One proton and four neutrons in the 0f7/2 shell with a delta force: bounds on the lowest I = 19/2, T = 3/2 level

One proton and four neutrons occupy one j = 7/2 orbit, a finite basis of 16 states, as in the simplest model of ⁴⁵Sc on a ⁴⁰Ca core. In MeV,
H = −2 n₀ − 0.52 n₁ − 0.48 n₂ − 0.25 n₃ − 0.23 n₄ − 0.23 n₅ − 0.12 n₆ − 0.41 n₇,
where n_J counts the pairs of angular momentum J = 0, …, 7 (isospin 1 for even J, 0 for odd). The pair energies are those of an attractive contact force whose spin-triplet strength is 0.5 times its singlet strength, scaled and rounded. Bound E, the lowest of the two levels with total spin I = 19/2 and isospin T = 3/2.

Bounds are rounded outwards (lower ones down, upper ones up). Gaps and percentages come from the printed numbers.

⟨H⟩ depends only on the mean n_J ≥ 0, so minimizing it under any conditions that every state obeys bounds E from below. There are 5·4/2 = 10 pairs, so E ≥ 10·(−2) = −20. Written as a sum over pairs, T² fixes Y = n₀ + n₂ + n₄ + n₆ at T(T + 1)/2 + 3·5·3/8 = 15/2. Likewise I² fixes X = 2 n₁ + 6 n₂ + 12 n₃ + 20 n₄ + 30 n₅ + 42 n₆ + 56 n₇ at I(I + 1) + 5·3·j(j + 1) = 399/4 + 945/4 = 336. These sum rules give −7.26, at n₀ = 17/6, n₆ = 14/3 and n₇ = 5/2.

The square of the rank-k multipole operator (k = 2, …, 7) can't be negative. Recoupled into pairs, it is G_k = 5 + 2 Σ R_k(J) n_J ≥ 0, with R_k(J) = −8(−1)^J{7/2 7/2 J; 7/2 7/2 k} (a 6j symbol). The isovector one (k ≥ 1) is G′_k = 15 + 2 (Σ_(J even) − 3 Σ_(J odd)) R_k(J) n_J ≥ 0. The SO(5) quasi-spin Casimir gives n₀ = [(5 − v)(17 − v)/4 + t(t + 1) − 15/4]/8 at seniority v and reduced isospin t. State counting allows (v, t) = (3, 1/2) and (5, 3/2), with n₀ = 1/2 and 0, so n₀ ≤ 1/2.

Of these 14 inequalities the minimum violates four. Each step imposes the violated one that raises the bound most.
1. Imposing n₀ ≤ 1/2 gives E ≥ −3.85, at n₀ = 1/2, n₂ = 49/18, n₆ = 77/18 and n₇ = 5/2. In its place, G₃ (which was −4.4) would give −5.66, G₅ (which was −1.7) would give −6.48 and G₇ (which was −0.69) would give −6.87.
Now all 14 hold. The linear program's multipliers give a certificate, in which no term after the first is negative in this sector. Using Σ n_J = 10,
H = −3.845 + 0.43 n₁ + 0.6 n₃ + 0.11 n₄ + 0.44 n₅ + 1.46 (1/2 − n₀) + 0.43 (Y − 15/2) + 0.01 (X − 336) ≥ −3.845.
Leaving out one group at a time, the linear program falls to −5.37 without seniority, and can spare the G′_k, the even-rank G_k or the odd-rank G_k.

Trial states in this sector bound E from above. One of greatest G₂, with n_J ≈ 0.43, 0, 0.98, 0.39, 1.78, 0.36, 4.31, 1.75, gives E ≤ −3.15. The best I = 19/2, T = 3/2 vector in 4 determinants (7 ms), with n_J ≈ 0.50, 0, 0.89, 0.22, 1.88, 0.57, 4.23, 1.71, gives E ≤ −3.25. The best vector's excess of 0.60 MeV over −3.85 comes from the certificate's terms (multiplier times value in the unrounded state), led by 0.44·0.572 for n₅ (42%), 0.11·1.88 for n₄ (34%) and 0.6·0.220 for n₃ (22%). The other 2% is rounding and smaller terms.

For O of the form a†a†a† (T1) or a†a†a (T2), the three-body terms of O†O + OO† ≥ 0 cancel, which leaves 37 matrix conditions on the n_J, of size ≤ 8. Step 1 violates nine, above all T2 at rank 1/2 and isospin 1/2. That one implies −71 n₀ − 13 n₁ + 7 n₂ + 54 n₃ + 143 n₄ + 45 n₅ − 66 n₆ + 54 n₇ ≥ 0, where step 1 has −164, and this cut alone gives −3.74. With all 37, a minimum (uncertified) has n_J ≈ 0.50, 0.13, 1.67, 0.00, 1.24, 0.14, 4.08, 2.24.
conditions | E ≥ | gap | time
sum rules | −7.26 | 213% | <1 ms
linear program | −3.85 | 32% | 2 ms
+ T1 | −3.85 | 32% | 30 ms
+ T2 | −3.60 | 19% | 70 ms
Gaps to the upper bound are shares of the 1.88 MeV spread of the pair energies. So −3.60 ≤ E ≤ −3.25 MeV, with the lower bound from the T2 row, whose own certificate isn't printed.

Nearby spins have these numbers of levels, two lower bounds and upper bound.
I | levels | linear program | + T1, T2 | E ≤
9/2 | 6 | −5.02 | −4.75 | −4.10
11/2 | 6 | −4.93 | −4.66 | −4.16
13/2 | 5 | −4.28 | −4.04 | −3.42
15/2 | 4 | −4.71 | −4.44 | −4.00
17/2 | 3 | −4.03 | −3.78 | −3.32
19/2 | 2 | −3.85 | −3.60 | −3.25
21/2 | 1 | −2.91 | −2.64 | −2.20
23/2 | 1 | −2.68 | −2.37 | −2.17
A further trial vector, of unrestricted spin, puts the lowest T = 3/2 level at or below −5.43. Run on all 12 possible spins, listed or not, the linear program proves that it has I = 7/2, the least bound among the rest being −5.16 at I = 3/2.